Casimir bounds for Fe₄ as a sulfide-bridged chain

Sites 1, 2 are Fe³⁺ (s = 5/2); sites 3, 4 are Fe²⁺ (s = 2). H = Σ J Sᵢ·Sⱼ over 3 bonds (model values, cm⁻¹):
J = 400 on 1–2
J = 150 on 2–3
J = 100 on 3–4
Bound E₀, the lowest of its 900 energies, by splitting H into solvable pieces.

Bounds are rounded outwards (lower ones down, upper ones up). Gaps, the slack and its shares come from the printed numbers.

If H is a sum of pieces, E₀ is at least the sum of their lowest eigenvalues. S(A) sums the spins on the sites A, so S(A)² = Σ s(s+1) + 2Σ Sᵢ·Sⱼ. Two such spins of sizes a and b, coupled to c (written a ⊗ b → c), have S(A)·S(B) = [c(c+1) − a(a+1) − b(b+1)]/2.

Minimizing each bond, E₀ ≥ −400×(5/2)×(5/2 + 1) − 150×2×(5/2 + 1) − 100×2×(2 + 1) = −5150. That would need S₂·S(1,3) = −8.75 − 7 = −15.75, below its minimum −13.75.

A star is a site with some of its neighbours. A linear program shares the couplings among stars:
  50 S₂·S(1,3) ≥ −50×(5/2)×(9/2 + 1) = −687.5
  100 S₃·S(2,4) ≥ −100×2×(9/2 + 1) = −1100
  350 S₁·S₂ ≥ −350×(5/2)×(5/2 + 1) = −3062.5
Pairs in several pieces get their full J: 350 + 50 = 400 on 1–2; 100 + 50 = 150 on 2–3. So E₀ ≥ −687.5 − 1100 − 3062.5 = −4850.

Any state's mean energy bounds E₀ from above. A collinear state with 2, 4 down satisfies every bond and gives −2500 − 750 − 400 = −3650. In a coupled state Sᵢ acts as gᵢS(A) (projection theorem), with g = 1 at first. Joining A to B adds the energy K times the product S(A)·S(B), where K = Σ J gᵢgⱼ over the bonds between them:
  Align S(1,3) to 9/2: g = 4/9 for s = 2 and 5/9 for s = 5/2.
  Align S(2,4) to 9/2: g = 4/9 for s = 2 and 5/9 for s = 5/2.
  S(1,3) with S(2,4), 9/2 ⊗ 9/2 → 0: product (0 − 24.75 − 24.75)/2 = −24.75, K = 400×(5/9)×(5/9) + 150×(4/9)×(5/9) + 100×(4/9)×(4/9) = 14600/81, energy −40150/9.
So E₀ ≤ −40150/9, with S = 0.

method | certified E₀ | relative gap to −4603.2
3 bonds | ≥ −5150.0 | 12%
+ 2 stars | ≥ −4850.0 | 5.4%
+ mixtures of S(A)², S(B)², S(A)·S(B) (<0.1 s) | ≥ −4850.0 | 5.4%
SDP, ⟨O†O⟩ ≥ 0 for O linear in the spins (6 moments, <0.1 s) | ≥ −5186.9 | 13%
SDP, O quadratic (27 moments, <0.1 s) | ≥ −4612.7 | 0.21%
collinear | ≤ −3650.0 | 21%
coupled | ≤ −4461.1 | 3.1%
diagonalization (blocks ≤ 20, <0.1 s) | −4603.3 to −4603.2 | 0

Uncertified ⟨Sᵢ·Sⱼ⟩ in the ground state (coupled state in brackets): −8.27 (−7.64) on 1–2, −4.95 (−6.11) on 2–3, −5.52 (−4.89) on 3–4. The last split's slack, −4603.2 + 4850 = 246.8, divides among its pieces by how far their means in that state (from unrounded correlations) exceed their minima:
piece | mean | minimum | share
350 S₁·S₂ | −2895 | −3062.5 | 68%
100 S₃·S(2,4) | −1047 | −1100 | 21%
50 S₂·S(1,3) | −661 | −687.5 | 11%

Diagonalization finds S = 0 for the ground state. It puts other total spins, led by 1, above −4525.3, so at least 77.9 cm⁻¹ higher.